Grand potential of free fermions on a three-dimensional net with coordination 2, 3, 5 and 6 at T = 1

The infinite net has sites A, B, C and D in each cell (r₁,r₂,r₃). The bonds are A–A(0,0,1), A–C, A–C(0,−1,0), A–D, A–D(0,−1,0), B–D, B–D(0,−1,0), C–D(−1,0,0) and their translates, where a bare letter means cell 0. Spinless fermions hop with the one-particle matrix h, whose elements are −1 on every bond, at zero chemical potential. With Boltzmann's constant 1, bound W = −T ln 2 − Ω, where Ω is the grand potential per site.

Bounds are rounded outwards (lower ones down, upper ones up), and the gaps between them come from the printed numbers.

Over h's eigenvalues ε, Ω = ⟨ε⟩/2 − T⟨ln 2cosh(ε/2T)⟩. So W is the mean of g(x) = ln cosh((1/2)√x) over the spectrum of x = h². As a sum of T ln(1 + x/ν²) over Matsubara frequencies ν, g has derivatives of alternating sign. The absolute entries of h map the site weights (3, 1, 2, 2) to (14, 4, 8, 10), at most 5 times as much, so x ≤ 25.

Summing the squares in a row of hᵏ gives the diagonal of h²ᵏ.
At A, h²: 6×1² = 6; h⁴: 6² + 3×2² + 16×1² = 64; h⁶: 2×12² + 2×11² + 2×9² + 4×4² + 2×3² + 7×2² + 28×1² = 830; h⁸: 64² + 2×34² + 24² + 4×19² + 6×16² + 6×15² + 4×6² + 6×5² + 12×4² + 6×3² + 12×2² + 30×1² = 11932.
At B, h²: 2×1² = 2; h⁴: 2×2² + 6×1² = 14; h⁶: 2×7² + 2×3² + 5×2² + 8×1² = 144; h⁸: 24² + 2×15² + 14² + 2×10² + 2×9² + 16×3² + 6×2² + 20×1² = 1772.
At C, h²: 3×1² = 3; h⁴: 3² + 2² + 12×1² = 25; h⁶: 2×9² + 7² + 4×3² + 8×2² + 22×1² = 301; h⁸: 26² + 25² + 6×16² + 2×15² + 2×14² + 2×10² + 8×4² + 10×3² + 15×2² + 32×1² = 4189.
At D, h²: 5×1² = 5; h⁴: 5² + 3×2² + 8×1² = 45; h⁶: 2×12² + 3×7² + 4×3² + 8×2² + 20×1² = 523; h⁸: 45² + 2×27² + 26² + 4×19² + 2×16² + 2×15² + 6×5² + 4×4² + 12×3² + 13×2² + 36×1² = 6975.

For k = 0, 1, …, the moments mₖ = ⟨xᵏ⟩ begin 1, 4, 37, 899/2, 6217, 186343/2, 2952851/2, 48747749/2. The means of (25 − x)xᵏ begin 21, 63, 951/2, 10041/2, 124507/2, 852862.

A Gauss, Radau or Lobatto rule replaces the spectrum by a few weighted nodes with the same moments up to order K, fixing none, one or both ends of x's range as nodes. The others are the roots of a polynomial that is orthogonal under the weight which vanishes at those ends. The rule integrates a Hermite interpolant of g, whose remainder has one sign, so rules with a node at 0 give lower bounds and the others upper bounds.
K = 1: Lobatto gives (21/25) g(0) + (4/25) g(25), so W ≥ 0.290.
   Gauss gives g(4), so W ≤ 0.434.
K = 2: Radau gives (21/37) g(0) + (16/37) g(37/4), so W ≥ 0.378.
   Radau gives (21/22) g(3) + (1/22) g(25) ≈ 0.321 + 0.082, so W ≤ 0.403.
K = 3: Lobatto gives 0.5061 g(0) + 0.47827 g(317/42) + 0.015607 g(25) ≈ 0 + 0.35518 + 0.02830, so W ≥ 0.3834.
   Gauss, from the roots of 14x² − 201x + 286, gives 0.78497 g(1.6015) + 0.21503 g(12.756) ≈ 0.1477 + 0.2409, so W ≤ 0.3886.
K = 4: Radau, from the roots of 572x² − 10982x + 37305, gives 0.3898 g(0) + 0.48409 g(4.4098) + 0.12612 g(14.790) ≈ 0 + 0.22866 + 0.15776, so W ≥ 0.3864.
   Radau, from the roots of 2674x² − 33544x + 40085, gives 0.7380 g(1.338) + 0.2564 g(11.21) + 0.005554 g(25) ≈ 0.1171 + 0.2604 + 0.0101, so W ≤ 0.3876.
K = 5: Lobatto, from the roots of 120255x² − 2046297x + 5861492, gives 0.3505 g(0) + 0.484575 g(3.64539) + 0.1625673 g(13.37093) + 0.002394 g(25) ≈ 0 + 0.193675 + 0.188685 + 0.004342, so W ≥ 0.38670.
   Gauss, from the roots of 29082x³ − 733364x² + 4409328x − 3575203, gives 0.64435 g(0.95753) + 0.28534 g(7.8004) + 0.0703102 g(16.4592) ≈ 0.074229 + 0.217644 + 0.095095, so W ≤ 0.38697.

Gaps are relative to the last row's midpoint, W ≈ 0.387, and K = 9 is skipped.
K | W ≥ | W ≤ | gap/W
6 | 0.386855 | 0.386916 | 0.016%
7 | 0.386870 | 0.386886 | 0.0041%
8 | 0.3868781 | 0.3868819 | 0.00098%
10 | 0.38687943 | 0.38687967 | 6.2×10⁻⁵%
These rules and 14 exact moments took 0.4 s. The high-temperature series begins 1/2 − 37/192 + 899/5760 − 105689/645120 ≈ 0.2995. At K = 8, knowing only x ≤ 50 gives W ≤ 0.3868834, and having no ceiling W ≤ 0.3868852, which multiply the gap by 1.4 and 1.9.

Now reverse the hopping's sign on the bonds A–C and A–D and their translates.
At A, h²: 6×1² = 6; h⁴: 6² + 2×2² + 16×1² = 60; h⁶: 2×11² + 2×10² + 2×9² + 4×4² + 4×2² + 30×1² = 714.
At B, h²: 2×1² = 2; h⁴: 2² + 6×1² = 10; h⁶: 2×5² + 10×1² = 60.
At C, h²: 3×1² = 3; h⁴: 3² + 2² + 12×1² = 25; h⁶: 2×9² + 7² + 8×2² + 26×1² = 269.
At D, h²: 5×1² = 5; h⁴: 5² + 2² + 8×1² = 37; h⁶: 2×10² + 7² + 2×5² + 6×2² + 24×1² = 347.
The moments become 1, 4, 33, 695/2, 4265, 115583/2, …, first differing at m₂. With the same K for both models, it takes K = 3 to prove that this lowers Ω, by W ≥ 0.3909 against the old bound, W ≤ 0.3886.